The dipole moment μ_z of OF from energy bounds alone

OF has a bond of 1.35 Å, with z pointing from O to F. Ĥ is the Coulomb Hamiltonian of 9 electrons (8 more are frozen) in 8 orbitals: 1π⁴ 5σ² 2π³ of Hartree–Fock (ROHF) in cc-pVTZ, and the 3 virtual combinations with the largest summed exchange integrals with them. Its rounded integrals define a finite-basis problem, not the continuum one. Energies are in mEh, with totals counted from E(ROHF) = −174.186 Eh. The spin-averaged Fock levels are 1π −773/−735, 5σ −728 (53% on F), 2π −560/−284, 6σ 936 (58% on O) and 1δ 5849. Percentages are uncertified weights of orbitals on atoms and, below, of vectors in excitations i → a of the ROHF determinant (only the largest are listed).

ψ is the lowest of 588 ²B₂ states (in C₂v), and A is the dipole moment μ_z, Σqz over all charges q, about the centre of nuclear charge (in D). Operators are projected on these states. Enclose ⟨A⟩ in ψ from the concavity of the lowest energy of Ĥ + λA, using a sharp floor under the second level and these trial states, found anew at each λ in fixed orbitals: configuration interaction truncated by excitation rank. Bounds are rounded outwards. Widths are taken from the printed bounds; other table entries, intermediate steps and diagnostics use unrounded values.

As exceptions, the worked example's bounds on ⟨A⟩, its δ, each λ* and ratios quoted in the text come from the printed numbers. The Ritz bound U is rounded up, and Temple's L down.

Shell by shell, ROHF gives 0.697 (frozen electrons) − 4×1.951 (1π) + 2×0.145 (5σ) + 3×2.119 (2π) ≈ −0.46. A's spectrum lies between A₋ = −26.3 and A₊ = 12.2. With ψ as a trial state, the lowest ²B₂ level of Ĥ + λ(A + 0.5) obeys E₀(λ) ≤ E₀(0) + λ(⟨A⟩ + 0.5). So ⟨A⟩ is enclosed by a Ritz bound U ≥ E₀(0) and Temple's L = E − σ²/(β − E) ≤ E₀(±λ), where E and σ are a trial state's mean energy and spread. β is the second level (at λ = 0, 90% 1π → 2π) rounded down, and is proved by an untimed Cholesky factorization after lifting the lowest state. λ is in mEh per D.

CISDT (246 functions) has U = −46.49. At λ = 20, L = −47.295 − 53.461²/(374 + 47.295) ≈ −54.08, so ⟨A⟩ ≥ −0.5 + (−54.08 + 46.49)/20 ≈ −0.9. At λ = −20, L = −55.366 − 56.030²/(224 + 55.366) ≈ −66.61, so ⟨A⟩ ≤ −0.5 + (−46.49 + 66.61)/20 ≈ 0.6.
λ | E | σ | β | L | ⟨A⟩
−100 | −262.77 | 43.1 | −31 | −270.79 | ≤ 1.8
−50 | −93.71 | 55.8 | 112 | −108.85 | ≤ 0.8
−20 | −55.37 | 56.0 | 224 | −66.61 | ≤ 0.6
−10 | −49.59 | 55.7 | 262 | −59.54 | ≤ 0.9
−5 | −47.72 | 55.4 | 281 | −57.08 | ≤ 1.7
0 | −46.49 | 55.2 | 300 | −55.28 | –
5 | −45.86 | 54.8 | 319 | −54.10 | ≥ −2.1
10 | −45.80 | 54.4 | 338 | −53.52 | ≥ −1.3
20 | −47.30 | 53.5 | 374 | −54.08 | ≥ −0.9
50 | −63.66 | 49.0 | 478 | −68.11 | ≥ −1.0
100 | −126.22 | 36.9 | 632 | −128.02 | ≥ −1.4

Summed over excited states, the uncertified curvature −E₀″(0) is χ = 2×1.14²/347 (90% 1π → 2π) + 2×3.44²/1450 (98% 5σ → 6σ) + … ≈ 0.0239. If the uncertainty δ = U − L(0) = 8.79 and χ stayed constant, ±λ would give a width of 2δ/λ + χλ, which is least, 1.3, at λ* = √(17.58/0.0239) ≈ 27. Of the actual 1.5, rounding aside, about 64% comes from the errors of L, 35% from curvature and the rest from the error of U.

For each trial space, trying round λ in a range set by λ*, the excitation gap and A's spread, and with the width in units of 0.147, the distance from ROHF's −0.461 to the uncertified true −0.314:
trial | dimension | ms each | δ | λ* | best λ tried | lower | upper | width
ROHF | 1 | <0.1 | 870 | 270 | 200, −50 | −6 | A₊ | 120
CIS | 6 | 0.3 | 870 | 270 | ±200 | −3.2 | 5.6 | 60
CISD | 78 | 0.6 | 12 | 32 | ±20 | −1.1 | 1.1 | 15
CISDT | 246 | 4 | 8.8 | 27 | ±20 | −0.9 | 0.6 | 10
CISDTQ | 460 | 15 | 0.020 | 1.3 | ±1 | −0.347 | −0.283 | 0.44
CISDTQ5 | 568 | 29 | 0.0063 | 0.73 | ±1 | −0.333 | −0.295 | 0.26

From CISDT to CISDTQ5, δ shrinks 1400-fold and the width 39-fold. The ROHF value, −0.4606, is first excluded by CISDTQ, and CISDTQ5 proves that correlation in this space raises ⟨A⟩ by 0.127 to 0.166 D. ⟨A⟩ is negative, as CISDTQ is the first to prove, so that the F end is the negative one. Of the uncertified shift, 0.147, changes of occupation (chiefly 1π −0.012, 5σ −0.021, 2π +0.009, 6σ +0.022 and 1δ +0.003) supply 0.053. The other 0.094 is off-diagonal, A_pq times the density matrix, with its largest terms from 1π–2π (2×1.39×0.0637 ≈ 0.18) and 5σ–6σ (2×2.66×(−0.0164) ≈ −0.087).

Varying O–F, with new orbitals but λ kept near its best value above, CISDTQ5 gives:
O–F | ROHF value | β − U | δ | λ | lower | upper
1.20 Å | 0.06 | 426 | 0.0024 | ±0.5 | 0.165 | 0.185
1.35 Å | −0.46 | 347 | 0.0063 | ±1 | −0.333 | −0.295
1.60 Å | −1.15 | 257 | 0.019 | ±1 | −1.047 | −0.976
1.80 Å | −1.61 | 211 | 0.036 | ±1 | −1.53 | −1.41
2.20 Å | −2.41 | 157 | 0.079 | ±2 | −2.24 | −2.05

So ⟨A⟩ falls at each step from 1.20 Å to 2.20 Å, and it has opposite signs at 1.20 Å and 1.35 Å.